Bounds on the lowest ²A₁ and ⁴E levels of HeH₃²⁺ (regular tetrahedron, R = 3 bohr)

Three electrons move in the continuum around fixed nuclei: He, H(1), H(2) and H(3) form a regular tetrahedron of edge R, where R = 3. In atomic units Ĥ = h₁ + h₂ + h₃ + 1/r₁₂ + 1/r₁₃ + 1/r₂₃, with h = −∇²/2 − 2/r_He − 1/r_H(1) − 1/r_H(2) − 1/r_H(3). Energies omit the nuclear repulsion, 3·1/3 + 3·2/3 = 3. The point group is C3v, with He at (0, 0, 1.47), H(1) at (1.73, 0, −0.98), H(2) at (−0.87, 1.50, −0.98) and H(3) at (−0.87, −1.50, −0.98). In each of the sectors ²A₁ (totally symmetric) and ⁴E (transforming like x), the levels are E₀ ≤ E₁ ≤ …, with each multiplet counted once. Enclose E₀.

Bounds are rounded outwards (lower ones and ρ down, upper ones up). Percentage gaps come from the printed numbers.

The simplest bound unites the centres. With the hydrogen-like g_A = −∇²/2 − 5/r_A, h = (2/5)g_He + (1/5)g_H(1) + (1/5)g_H(2) + (1/5)g_H(3), so dropping the repulsion and filling each g's shells gives at least −28.125 for doublets (1s² 2s) and −18.75 for quartets (1s 2s 2p). The states of h below −0.6 are counted by the eigenvalues above 1 of its Birman–Schwinger kernel. Expanding that in 2024 Sturmians, with a bound on the rest, shows that eigenvalue number 28 is at most 0.963, so there are only 27: 10×a₁ + 8×e + a₂. Gaussian orbitals |i⟩ approximate those, and 3×a₁ + 2×e more allow for correlation. Bounds on their residuals prove h ≥ Σ eᵢ|i⟩⟨i| − 0.6(1 − P), where P projects on all 34. These are the main ones used below, with their radius about the centre of charge, their mean inverse distance from each kind of centre (which shows where they sit) and their e:

orbital | √⟨r²⟩ | ⟨1/r_He⟩ | ⟨1/r_H(1)⟩ | e
1a₁ | 1.64 | 1.97 | 0.34 | −3.0129
2a₁ | 1.92 | 0.48 | 0.59 | −2.0383
1e | 2.25 | 0.40 | 0.58 | −1.7277
3a₁ | 2.58 | 0.53 | 0.41 | −1.2911
2e | 2.6 | 0.53 | 0.40 | −1.2904
4a₁ | 3.1 | 0.52 | 0.31 | −1.2545
3e | 3.1 | 0.34 | 0.37 | −1.0917
1a₂ | 4.2 | 0.25 | 0.29 | −0.7313

Without repulsion a configuration has its bare energy, the sum of its e. Bazley's projection restores part of the repulsion: by Cauchy–Schwarz, 1/r₁₂ is at least the operator that is (Q r₁₂ Q)⁻¹ on a set Q of orbital pairs and 0 elsewhere. One use of it is to split Ĥ into pairs, as half the sum of hᵢ + hⱼ + 2/rᵢⱼ. Each term is then above −4.313 (³A₁) as a triplet and −4.403 (¹A₁) as a singlet. That gives (3/4)(−4.313 − 4.403) ≥ −6.537 for doublets, which have on average 3/2 pairs of each kind, and (3/2)(−4.313) ≥ −6.470 for quartets, whose three pairs are all triplets. With the three projected repulsions kept together, a state with an electron outside P is only known to lie above the other two electrons' bound plus that electron's −0.6. That is a ceiling on the bounds, at −5.048 − 0.6 = −5.648 for doublets and −4.669 − 0.6 = −5.269 for quartets. With all pairs in Q, the sectors with the lowest bounds are:

sector | lowest configuration | bare | configurations | E₀ ≥
²A₁ | (1a₁)² 2a₁ | −3.0129 − 3.0129 − 2.0383 = −8.0641 | 2471 | −6.307
²E | (1a₁)² 1e | −3.0129 − 3.0129 − 1.7277 = −7.7535 | 4360 | −6.071
²A₂ | (1a₁)² 1a₂ | −3.0129 − 3.0129 − 0.7313 = −6.7571 | 1899 | ceiling
⁴E | 1a₁ 2a₁ 1e | −3.0129 − 2.0383 − 1.7277 = −6.7789 | 1990 | −5.702
⁴A₂ | 1a₁ (1e)² | −3.0129 − 1.7277 − 1.7277 = −6.4683 | 958 | −5.427
⁴A₁ | 1a₁ 2a₁ 3a₁ | −3.0129 − 2.0383 − 1.2911 = −6.3423 | 1046 | −5.283

The next bare energies in ²A₁ are (1a₁)² 3a₁ at −7.3169, (1a₁)² 4a₁ at −7.2803 and 1a₁ (2a₁)² at −7.0895. The next bare energies in ⁴E are 1a₁ 2a₁ 2e at −6.3416, 1a₁ 2a₁ 3e at −6.1429 and 1a₁ 1e 3a₁ at −6.0317. With Q limited to pairs of the lowest orbitals (42 s in all), the ceiling and the first two levels' bounds are:

orbitals | ²A₁ ceiling | E₀ ≥ | E₁ ≥ | ⁴E ceiling | E₀ ≥ | E₁ ≥
2 | −5.729 | −6.469 | −6.420 | −5.341 | −6.419 | −6.032
4 | −5.728 | −6.419 | −6.414 | −5.291 | −5.982 | −5.783
5 | −5.725 | −6.401 | −6.379 | −5.279 | −5.970 | −5.771
8 | −5.709 | −6.385 | −6.143 | −5.278 | −5.769 | −5.728
13 | −5.703 | −6.376 | −5.992 | −5.275 | −5.717 | −5.463
19 | −5.699 | −6.370 | −5.874 | −5.275 | −5.714 | −5.381
27 | −5.694 | −6.363 | −5.869 | −5.273 | −5.711 | ceiling
30 | −5.689 | −6.354 | −5.865 | −5.272 | −5.709 | ceiling
34 | −5.648 | −6.307 | −5.853 | −5.269 | −5.702 | ceiling

For a normalized ψ of K symmetrized correlated Gaussians, λ = ⟨Ĥ⟩ is an upper bound and r = (Ĥ − λ)ψ is the residual. If λ < ρ ≤ E₁, then (Ĥ − E₀)(Ĥ − ρ) ≥ 0, which gives Temple's E₀ ≥ λ − ‖r‖²/(ρ − λ). Even with half its kinetic energy, h is certified to stay above −6. So with T the electrons' kinetic energy and any s > 0, Ĥ + c ≥ (T + s)/2 for c = 18 + s/2. Dividing the product by Ĥ + c discounts the residual's short wavelengths, and gives the weighted bound E₀ ≥ λ − μ(ρ + c)/(ρ − λ) for a certified μ ≥ 2⟨r|(T + s)⁻¹|r⟩. Both norms are rounded up far enough to cover the rounding of λ.

²A₁ has ρ = −5.853, s = 5 and c = 20.5:

K | λ | ‖r‖² | μ | Temple's bound | weighted bound | seconds
1 | −5.827 | 7.58 | 0.491 | no bound | no bound | 0.2
2 | −6.072 | 6.83 | 0.191 | −37.3 | −18.847 | 0.3
4 | −6.156 | 5.07 | 0.0880 | −22.9 | −10.410 | 0.8
8 | −6.192 | 3.89 | 0.0368 | −17.7 | −7.782 | 1.9
16 | −6.210 | 2.59 | 0.0184 | −13.47 | −6.965 | 6.0
32 | −6.218 | 1.55 | 0.00595 | −10.47 | −6.457 | 21
64 | −6.2212 | 0.816 | 0.00138 | −8.44 | −6.2761 | 82

In the last row ρ − λ = 0.3682, so the weighted bound subtracts 0.00138·14.647/0.3682 ≤ 0.0549.

⁴E has ρ = −5.269, s = 5 and c = 20.5:

K | λ | ‖r‖² | μ | Temple's bound | weighted bound | seconds
1 | −5.285 | 5.54 | 0.445 | −351.6 | −428.898 | 0.2
2 | −5.530 | 5.40 | 0.186 | −26.3 | −16.385 | 0.3
4 | −5.629 | 3.88 | 0.0676 | −16.5 | −8.490 | 0.7
8 | −5.663 | 2.90 | 0.0335 | −13.03 | −6.959 | 1.7
16 | −5.681 | 1.77 | 0.0126 | −9.98 | −6.147 | 5.6
32 | −5.687 | 0.947 | 0.00403 | −7.96 | −5.834 | 20
64 | −5.6893 | 0.579 | 0.00113 | −7.07 | −5.7303 | 79

In the last row ρ − λ = 0.4203, so the weighted bound subtracts 0.00113·15.231/0.4203 ≤ 0.0410.

Here are the lower bounds together. In brackets is each one's gap to the best upper bound, relative to the ionization energy (the ion's ground energy, from a separate trial function, less this level's upper bound: −4.983 + 6.221 = 1.238 for ²A₁) and the mean electron repulsion (1.025 for ⁴E).

method | ²A₁ | ⁴E
united centres | −28.125 (1769%) | −18.75 (1274%)
bare | −8.0641 (149%) | −6.7789 (106%)
pairs | −6.537 (26%) | −6.470 (76%)
Bazley, 34 orbitals | −6.307 (6.9%) | −5.702 (1.2%)
Temple | −8.44 (179%) | −7.07 (135%)
weighted | −6.2761 (4.4%) | −5.7303 (4.0%)
E₀ ∈ | [−6.2761, −6.2212] | [−5.702, −5.6893]

⁴E − ²A₁ is in [0.5192, 0.5868], and the first row whose bound on ⁴E proves that order is "Bazley, 34 orbitals". Adding 3 for the centres puts ²A₁ above −3.277, at least 0.070 above separated ground-state He + H + H⁺ + H⁺ (at most −(2 − 5/16)² − 1/2 ≤ −3.347, by a screened 1s² trial function). Adding 3 for the centres puts ⁴E above −2.702, at least 0.298 above separated ground-state He⁺ + H + H + H⁺ (−2 − 1/2 − 1/2 = −3). The lowest doublet is ²A₁, as the same methods give ²E ≥ −6.071 and at least −5.648 in every other sector. The lowest quartet is ⁴E, as the same methods give ⁴A₂ ≥ −5.427 and ⁴A₁ ≥ −5.283. The last trial functions have these means, which are not bounds (Σ runs over the electrons or their pairs, and equivalent centres are averaged):

state | kinetic energy | r₁₂ | Σ1/rᵢⱼ | Σ1/r_He | Σ1/r_H(1)
²A₁ | 3.389 | 2.62 | 1.615 | 3.672 | 1.294
⁴E | 3.270 | 3.24 | 1.025 | 2.731 | 1.507